⁴⁸Ca in the f7/2–p3/2–p1/2–f5/2 shell model with a Gaussian force

⁴⁸Ca is modelled as eight neutrons outside an inert ⁴⁰Ca core, in the finite basis of the orbits 0f7/2, 1p3/2, 1p1/2 and 0f5/2 at ε = 0, 2.1, 4 and 6.5 MeV. They interact only through the force v exp(−r₁₂²/(0.8 b)²), for oscillator orbitals of length b, with v = −40 MeV in spin singlets and 8 MeV in triplets. Bound the ground-state energy E, the lowest of 12,022 levels.

Bounds are rounded outwards (lower ones down, upper ones up). Gaps come from the printed numbers, and each set of other percentages is rounded to sum to 100%, counting any unlisted rest.

Some diagonal elements of the interaction V, in MeV:
f7/2–f7/2, J = 0, 2, 4, 6: −1.78, −0.52, −0.25, −0.14
f7/2–p3/2, J = 2…5: −0.89, −0.01, −0.30, 0.13
f7/2–p1/2, J = 3, 4: 0.09, −0.42
p3/2–p3/2, J = 0, 2: −1.52, −0.36
p3/2–p1/2, J = 1, 2: 0.15, −0.87
p1/2–p1/2, J = 0: −0.69
Between J = 0 pairs in f7/2, p3/2, p1/2, f5/2, V ≈ [−1.78, −0.67, −0.50, −1.81; −0.67, −1.52, −1.18, −0.61; −0.50, −1.18, −0.69, −0.39; −1.81, −0.61, −0.39, −1.25].

Average over all determinants of (f7/2)⁸. Pair counts times means of the unrounded V are 28·(−0.3024) for f7/2–f7/2. With Σε = 0, this centroid gives E ≤ −8.46.

H is the sum over 28 pairs of V + (ε₁ + ε₂)/7, whose lowest eigenvalues are at least −3.398 (J = 0), −1.930 (J = 2), −1.216 (J = 4) and −0.974 (J = 0). So E ≥ 28·(−3.398) ≥ −95.15. By Yang's bound one pair state holds at most 8·14/(2·20) = 14/5 pairs, so filling the multiplets gives E ≥ (14/5)·(−3.398) + 14·(−1.930) + (56/5)·(−1.216) ≥ −50.16.

Minimizing ⟨H⟩ over two-body density matrices that obey necessary conditions gives a lower bound. Coupled to good angular momentum, the matrix has 94 entries. D, Q and G require ⟨O†O⟩ ≥ 0 for O = aa, a†a† and a†a, and T1 and T2 require ⟨O†O + OO†⟩ ≥ 0 for a†a†a† and a†a†a, in blocks labelled by the rank of O. Where a row's optimum clearly violates a block not yet imposed, one is named.
conditions | blocks, largest size | E ≥ | gap | violated eigenvalue | time
D | 7, 8 | −95.144 | 2112% | G(1): −3.3 | 30 ms
DQ | 14, 8 | −94.904 | 2106% | G(1): −3.0 | 60 ms
DG | 15, 13 | −9.710 | 8.1% | Q(0): −0.023 | 0.1 s
DQG | 22, 13 | −9.703 | 7.9% | T2(3/2): −0.031 | 0.1 s
+T1 | 31, 28 | −9.616 | 5.8% | T2(5/2): −0.011 | 0.3 s
+T2 | 41, 89 | −9.436 | 1.4% | – | 2 s
From above, Hartree–Fock (50 ms) gives −8.466, seniority 0 (20 states, 0.2 s) gives −9.116 and diagonalization (12,022 states, 0.6 s) gives −9.381. So −9.436 ≤ E ≤ −9.381 MeV, with the lower bound from the +T2 row, whose own certificate isn't printed. Gaps to that upper bound are shares of 4.06 MeV, the depth of V's lowest eigenvalue.

In the trial state, the DQG certificate's squares make up its gap of 0.322 MeV (G 58%, D 40%, Q 2%). Of its 8 G blocks, these matter most. Listed, from unrounded values, are the lowest eigenvalue at the DQ optimum, the MeV lost if the block is dropped, its squares' value in the trial state, and the main transitions in its leading square.
block | eigenvalue | loss | value | transitions
(1) | −3.00 | 13 | 0.04 | 69% f5/2→f7/2, 12% f7/2→f7/2, 7% p3/2→p3/2
(3) | −3.00 | 0.82 | 0.08 | 31% f5/2→f5/2, 25% f7/2→f7/2, 14% f5/2→f7/2
(2) | −2.82 | 0.24 | 0.04 | 57% f5/2→f7/2, 11% p3/2→f7/2, 10% f5/2→p3/2
(5) | −3.00 | 0.028 | 0.02 | 58% f7/2→f7/2, 26% f5/2→f5/2, 16% p3/2→f7/2
(4) | −2.82 | 0.027 | 0.01 | 87% f5/2→f7/2, 9% p1/2→f7/2

The orbits' occupations (uncertified), and the number of pairs in the fullest J = 0 state, with I the total spin:
optimum | f7/2 | p3/2 | p1/2 | f5/2 | pairs | ⟨I²⟩
DQ | 4.00 | 1.77 | 0.69 | 1.54 | 28.00 | −501.9
DQG | 7.65 | 0.19 | 0.05 | 0.12 | 1.11 | 0.04
+T1 | 7.60 | 0.25 | 0.05 | 0.11 | 1.18 | 0.01
+T2 | 7.68 | 0.18 | 0.04 | 0.10 | 1.16 | 0.3
Hartree–Fock | 8.00 | 0 | 0 | 0 | 1.00 | 0
seniority 0 | 7.69 | 0.19 | 0.03 | 0.08 | 1.22 | 0
diagonalization | 7.71 | 0.17 | 0.03 | 0.10 | 1.16 | 0

Neighbouring nuclei, with the same H, have these two lower bounds and upper bound:
nucleus | DQG | +T2 | E ≤
⁴⁶Ca | −7.08 | −6.96 | −6.90
⁴⁷Ca | −8.39 | −8.14 | −7.15
⁴⁸Ca | −9.71 | −9.44 | −9.38
⁴⁹Ca | −10.04 | −9.59 | −8.81
⁵⁰Ca | −10.42 | −10.08 | −9.96
Removing a neutron from ⁴⁸Ca changes E by 1.24 to 2.29 MeV. E(⁴⁷Ca) + E(⁴⁹Ca) − 2E(⁴⁸Ca) is between 1.03 and 2.92, so ⁴⁸Ca lies below its neighbours' mean.